Contact forces on a line: energy bounds for AAB, AAC and AABC with masses 3 : 1 : 1

Particles on a continuous line, at zero total momentum, have H = Σpᵢ²/2mᵢ − Σgᵢⱼ δ(xᵢ − xⱼ), with ħ = 1, masses m_A = 3, m_B = 1 and m_C = 1, and couplings g_AA = 3, g_AB = 3, g_AC = 2 and g_BC = 1. Like particles are bosons. Bound the bottom E of the spectrum of AAB, AAC and AABC, and test its stability.

Bounds given as decimals are rounded outwards (lower ones down, upper ones up), and decimal values of ε down. Percentages come from the printed numbers.

Pairs. If the kinetic energy is shared out as Σaᵢⱼpᵢⱼ², with pᵢⱼ conjugate to xᵢ − xⱼ, each attractive pair contributes at least −g²/4a. With μ the reduced mass, the naive a = 1/[2μ(N − 1)], for N particles, drops the pairs' overall motion, and Hall and Post's a = (mᵢ + mⱼ)/(2μΣm) does not. Their optimized version also mixes spectators' momenta into each pᵢⱼ (particles are numbered alphabetically). Percentages are gaps to the best upper bound, relative to its size.
For AAB, the attractive pairs AA and AB get a = (1/6, 1/3) and E ≥ −27/2 + 2 × (−27/4) = −27 (52%), or a = (2/7, 8/21) and E ≥ −63/8 + 2 × (−189/32) = −315/16 (11%). Optimizing gained nothing, once the mixing was rounded to simple fractions.
For AAC, the attractive pairs AA and AC get a = (1/6, 1/3) and E ≥ −27/2 + 2 × (−3) = −39/2 (63%), or a = (2/7, 8/21) and E ≥ −63/8 + 2 × (−21/8) = −105/8 (9.4%). With p₁₂ = (p₁ − p₂)/2 and p₁₃ = (p₁ − p₃)/2 + (1/3)p₂, the shares can be a = (0.3140, 0.3471), rounded down, and E ≥ −12.93 (7.8%).
For AABC, the attractive pairs AA, AB, AC and BC get a = (1/9, 2/9, 2/9, 1/3) and E ≥ −81/4 + 2 × (−81/8) + 2 × (−9/2) − 3/4 = −201/4 (100%), or a = (1/4, 1/3, 1/3, 1/4) and E ≥ −9 + 2 × (−27/4) + 2 × (−3) − 1 = −59/2 (17%). With p₁₂ = (p₁ − p₂)/2, p₁₃ = (p₁ − p₃)/2 + (1/4)(p₂ + p₄), p₁₄ = (p₁ − p₄)/2 + (1/3)(p₂ + p₃) and p₃₄ = (p₃ − p₄)/2 + (1/8)(p₁ + p₂), the shares can be a = (0.27146, 0.36195, 0.29916, 0.17728), rounded down, and E ≥ −28.82 (15%).

Orderings. Cut space into the orderings of the particles, and split each contact's g into shares y and y′ for the two orderings that meet there. In one ordering, give the particles numbers u that step up by y from left to right. Completing the squares |∂ᵢΨ + 2mᵢuᵢΨ|², with Σmu shifted to 0, absorbs those shares and leaves the energy ε = −2[Σmu² − (Σmu)²/Σm], so E ≥ min ε. One choice is y = g/2. Another is Barta's, 2mᵢuᵢ = −∂ᵢ ln ψ for ψ = exp(−Σκᵢⱼ|xᵢ − xⱼ|) with κ = μg, and then ε is ψ's local energy. Mirror images are counted together.
For AAB, κ = 9/2 (AA) and 9/4 (AB).
ordering | ε for y = g/2 | 2mu from ψ | its ε
AAB | −108/7 | −27/4, 9/4, 9/2 | −297/16
ABA | −27 | −27/4, 0, 27/4 | −243/16
Halving is limited by ABA, where u = (0, 3/2, 3) and E ≥ −2[117/4 − (21/2)²/7] = −27 (52%). Barta's choice is limited by AAB, and gives E ≥ −297/16 (4.7%).
For AAC, κ = 9/2 (AA) and 3/2 (AC).
ordering | ε for y = g/2 | 2mu from ψ | its ε
AAC | −12 | −6, 3, 3 | −12
ACA | −12 | −6, 0, 6 | −12
The local energy is the same in every ordering, so ψ is the exact ground state.
For AABC, κ = 9/2 (AA), 9/4 (AB), 3/2 (AC) and 1/2 (BC).
ordering | ε for y = g/2 | 2mu from ψ | its ε
AABC | −103/4 | −33/4, 3/4, 4, 7/2 | −409/16
AACB | −19 | −33/4, 3/4, 5/2, 5 | −433/16
ABAC | −607/16 | −33/4, −1/2, 21/4, 7/2 | −355/16
ABCA | −439/16 | −33/4, −1/2, 1/2, 33/4 | −367/16
ACAB | −367/16 | −33/4, −1/2, 15/4, 5 | −421/16
BAAC | −367/16 | −5, −15/4, 21/4, 7/2 | −409/16
Halving is limited by ABAC, where u = (0, 3/2, 3, 4) and E ≥ −2[181/4 − (29/2)²/8] = −607/16 (51%). Barta's choice is limited by AACB, and gives E ≥ −433/16 (7.8%).

Best shares. Maximizing min ε, with y + y′ ≥ g at each contact, is a convex problem, whose solution is rounded here. The last column compares its multipliers with the orderings' probabilities in the best one-term trial state, each rounded so that they add up to 1. For AAB:
ordering | y | ε | probability
AAB | 1.5, 1.784 | −17.76 | 0.771 / 0.756
ABA | 1.216, 1.216 | −17.75 | 0.229 / 0.244
So E ≥ −17.76, and with six decimals in y, E ≥ −17.755 (0.11%, 0.04 s).
For AABC:
ordering | y | ε | probability
AABC | 1.5, 1.788, −0.129 | −25.13 | 0.202 / 0.201
AACB | 1.5, 1.073, 1.129 | −25.13 | 0.153 / 0.147
ABAC | 1.2, 1.212, 0.887 | −25.13 | 0.160 / 0.169
ABCA | 1.266, 0.5, 1.113 | −25.14 | 0.069 / 0.073
ACAB | 1.081, 0.927, 1.734 | −25.13 | 0.127 / 0.124
BAAC | 1.8, 1.5, 0.919 | −25.14 | 0.289 / 0.286
So E ≥ −25.14, and with six decimals in y, E ≥ −25.127 (0.072%, 0.04 s).

Upper bounds. The state exp(−Σ c × gap between neighbours) is continuous if each rate c depends only on the two groups that the gap separates, and an ordering then has weight Π1/c, as does its mirror image.
For AAB, ψ has c = 27/4 (A|AB) and 9/2 (B|AA), and the weighted mean of its ε gives E ≤ −567/32. Rates (6.8, 4.4) give −17.730, and a sum of six such terms gives −17.736 (0.1 s).
For AABC, ψ has c = 33/4 (A|ABC), 5 (B|AAC), 7/2 (C|AAB), 15/2 (AA|BC) and 35/4 (AB|AC), and the weighted mean of its ε gives E ≤ −25.08. Rates (8.3, 4.9, 3.6, 7.4, 8.8) give −25.101, and a sum of six such terms gives −25.109 (4.4 s).

Result. The same method bounds the fragments, whose energies are the break-up thresholds. For AAB, −17.755 ≤ E ≤ −17.736. The thresholds obey E(AA) ≥ −27/4 and E(AB) ≥ −27/8, so AAB is stable by at least 10. For AAC, E = −12. The thresholds obey E(AA) ≥ −27/4 and E(AC) ≥ −3/2, so AAC is stable by at least 5.2. For AABC, −25.127 ≤ E ≤ −25.109. The thresholds obey E(AAB) ≥ −17.755, E(AAC) ≥ −12.000, E(BC) + E(AA) ≥ −7.000 and E(ABC) ≥ −6.057, and the rest are no lower than the last, so AABC is stable by at least 7.3.